Josephson array at offset charge 2/5 on the simple orthorhombic lattice: moment bootstrap

On the infinite simple orthorhombic lattice, each site has a phase θ and an integer charge n = −i∂/∂θ. A site has 2 a-axis bonds, 2 b-axis bonds and 2 c-axis bonds. With ν = n − 2/5 and θ_ij = θ_i − θ_j,
H = ½ Σ ν_i² − ½ Σ_a-axis cos θ_ij − (1/8) Σ_b-axis cos θ_ij − (1/8) Σ_c-axis cos θ_ij.
Bound the ground-state energy per site, e.

Bounds and proved ranges are rounded outwards (lower ends down, upper ends up). Gaps come from the rounded bounds.

A first lower bound is an uncertainty relation. Let C + iS = ½ Σ_a-axis exp i(θ − θ_j) + (1/8) Σ_b-axis exp i(θ − θ_j) + (1/8) Σ_c-axis exp i(θ − θ_j) around a site, so that C² + S² ≤ 9/4. For A = ν − i(1/2)S, A†A ≥ 0 reads ν² ≥ ½C − ¼S². A site's energy is at least ½ν² − ½C ≥ (1/8)C² − ¼C − 9/32, so e ≥ −13/32. Using instead ν² ≥ 0.16 and C ≤ 3/2 gives −0.67.

Trial states give the upper bounds −0.196 from a mean-field product with ⟨n⟩ = 0.41 and |⟨exp iθ⟩| = 0.74; −0.208 from a product of clusters of 4 sites.

The bootstrap works with the moments of a large periodic lattice's ground state, which stays a ground state when averaged over the space group, complex conjugation and the global phase. Let 1 be a neighbour of site 0 across an a-axis bond, 2 be a neighbour across a b-axis bond and 3 be a neighbour across a c-axis bond, with a prime for another such neighbour, and average over the choices. Products are Weyl-ordered. Then
e = ½⟨ν²⟩ − ½⟨cos(θ₀ − θ₁)⟩ − (1/8)⟨cos(θ₀ − θ₂)⟩ − (1/8)⟨cos(θ₀ − θ₃)⟩.
Minimizing this under constraints that the ground state obeys gives a lower bound. For any operators O, the matrix ⟨O†O′⟩ is positive (positivity), and ⟨[H, O]⟩ = 0 (stationarity). As no O can lower the energy, the matrix G(O, O′) = ½⟨O†[H, O′] + O′†[H, O]⟩ is positive too (stability). For example,
⟨[H, ν₀ exp i(θ₀ − θ₁)]⟩ = −1/4 − ¼⟨cos(θ₁ − θ₁′)⟩ − (1/8)⟨cos(θ₁ − θ₂)⟩ − (1/8)⟨cos(θ₁ − θ₃)⟩ − ⟨ν₀ν₁ cos(θ₀ − θ₁)⟩ + ⟨ν₀² cos(θ₀ − θ₁)⟩ + ¼⟨cos(2θ₀ − 2θ₁)⟩ + ¼⟨cos(2θ₀ − θ₁ − θ₁′)⟩ + (1/8)⟨cos(2θ₀ − θ₁ − θ₂)⟩ + (1/8)⟨cos(2θ₀ − θ₁ − θ₃)⟩ = 0
⟨[H, ν₀ exp i(θ₀ − θ₂)]⟩ = −1/16 − ½⟨cos(θ₁ − θ₂)⟩ − (1/16)⟨cos(θ₂ − θ₂′)⟩ − (1/8)⟨cos(θ₂ − θ₃)⟩ − ⟨ν₀ν₂ cos(θ₀ − θ₂)⟩ + ⟨ν₀² cos(θ₀ − θ₂)⟩ + (1/16)⟨cos(2θ₀ − 2θ₂)⟩ + ½⟨cos(2θ₀ − θ₁ − θ₂)⟩ + (1/16)⟨cos(2θ₀ − θ₂ − θ₂′)⟩ + (1/8)⟨cos(2θ₀ − θ₂ − θ₃)⟩ = 0
G(exp(iθ), exp(iθ)) = 1/2 + ⟨ν⟩
G(exp(−iθ), exp(−iθ)) = 1/2 − ⟨ν⟩
G(exp i(θ₀ − θ₁), exp i(θ₀ − θ₁)) = 1

The first rung is positivity for the operators 1, ν₀, and ν_j and exp ±iθ_0j for the 6 neighbours j of site 0. Later rungs add stationarity and stability, which grow with the moments in use, and these groups of operators (not counting any that the first rung has):
phases (25 operators): exp iθ within two steps
two-step (66 operators): exp iθ_ik for two-step paths ijk that contain site 0
doubles (12 operators): exp 2iθ_ij on bonds at site 0
kicks (76 operators): exp iθ_i times 1, ν_i, ν_j or exp iθ_ij, and adjoints, on the same bonds
currents (24 operators): ν_i exp ±iθ_ij there
integers: ⟨O†N(N − 1)O′⟩ is positive for phase factors O, as N = n₀ or n₀ + n_j is a whole number
Each dual certificate is checked in interval arithmetic. Its residual is controlled by a priori bounds from ⟨ν²⟩ ≤ 1.7, which holds because e is at most the energy of n = 0.

Each row keeps the earlier constraints. Where there was a choice, the first column shows the gap that each candidate would leave, and the best was taken. Gaps to −0.208 are relative to the best trial state's gain over the state n = 0, which is 0.08 + 0.208 = 0.288.
gap if added | added | moments | largest matrix | e ≥ | gap | seconds (other candidates excluded)
– | first rung | 41 | 20 | −0.337 | 45% | 0.02
phases 45%, two-step 33%, doubles 27%, kicks 23%, currents 23%, integers 45%, stationarity 45%, stability 45% | kicks | 170 | 38 | −0.274 | 23% | 0.1
phases 23%, two-step 22%, doubles 23%, currents 23%, integers 23%, stationarity 22%, stability 23% | two-step | 396 | 86 | −0.272 | 22% | 0.4
phases 22%, doubles 22%, currents 18%, integers 22%, stationarity 22%, stability 22% | currents | 535 | 110 | −0.261 | 18% | 0.8
phases 18%, doubles 17%, integers 16%, stationarity 17%, stability 18% | integers | 1477 | 110 | −0.253 | 16% | 3
phases 16%, doubles 15%, stationarity 15%, stability 16% | doubles | 1576 | 122 | −0.251 | 15% | 4
phases 15%, stationarity 15%, stability 15% | stationarity | 1576 | 122 | −0.250 | 15% | 4
phases 15%, stability 15% | phases | 1576 | 122 | −0.250 | 15% | 5
– | stability | 1801 | 122 | −0.250 | 15% | 7
The last rung has 108 stationarity equations. Its gap is 21% without currents, 19% without two-step, 16% without integers and still 15% without any one of doubles, stationarity, kicks, phases or stability.

Some optimal moments of the first and last rungs follow. They are uncertified, and quantities at an optimum use their unrounded values. Extremizing a moment on the last rung, with the energy held below the best trial state's, proves a range for it. A dash marks a first-rung moment that isn't in e, or a range that wasn't calculated.
moment | first rung | last rung | proved range
⟨ν⟩ | – | −0.01 | −0.17 to 0.19
⟨ν²⟩ | 0.28 | 0.43 | 0.32 to 0.61
⟨cos(θ₀ − θ₁)⟩ | 0.65 | 0.64 | 0.50 to 0.70
⟨cos(θ₀ − θ₂)⟩ | 0.609 | 0.587 | –
⟨cos(θ₀ − θ₃)⟩ | 0.609 | 0.587 | –
⟨ν₀ν₁⟩ | – | −0.107 | –
⟨cos(2θ₀ − 2θ₁)⟩ | – | 0.165 | –
The mean charge ⟨n⟩ = ⟨ν⟩ + 2/5 is strictly between 0 and 1, which excludes a Mott insulator of integer filling. In all, −0.250 ≤ e ≤ −0.208. Fitted to the last rung's moments, the operator A ≈ ν₀ + 0.011 − 0.4i Σ_a-axis sin θ_0j − 0.2i Σ_b-axis sin θ_0j − 0.2i Σ_c-axis sin θ_0j + 0.092i Σ_a-axis sin 2θ_0j + 0.065i Σ_b-axis sin 2θ_0j + 0.065i Σ_c-axis sin 2θ_0j has ⟨A†A⟩ = 0.0033 before rounding, against 0.43 for its first term alone, so its square is a nearly tight constraint.

With kicks, two-step, currents, integers and doubles added, at other Josephson couplings:
factor | e ≥ | trial state's e | ⟨ν⟩
1/4 | 0.045 | 0.059 | −0.35 to 0.11
1/2 | −0.040 | −0.014 | −0.30 to 0.23
2 | −0.759 | −0.715 | −0.30 to 0.30
4 | −1.917 | −1.839 | −0.40 to 0.40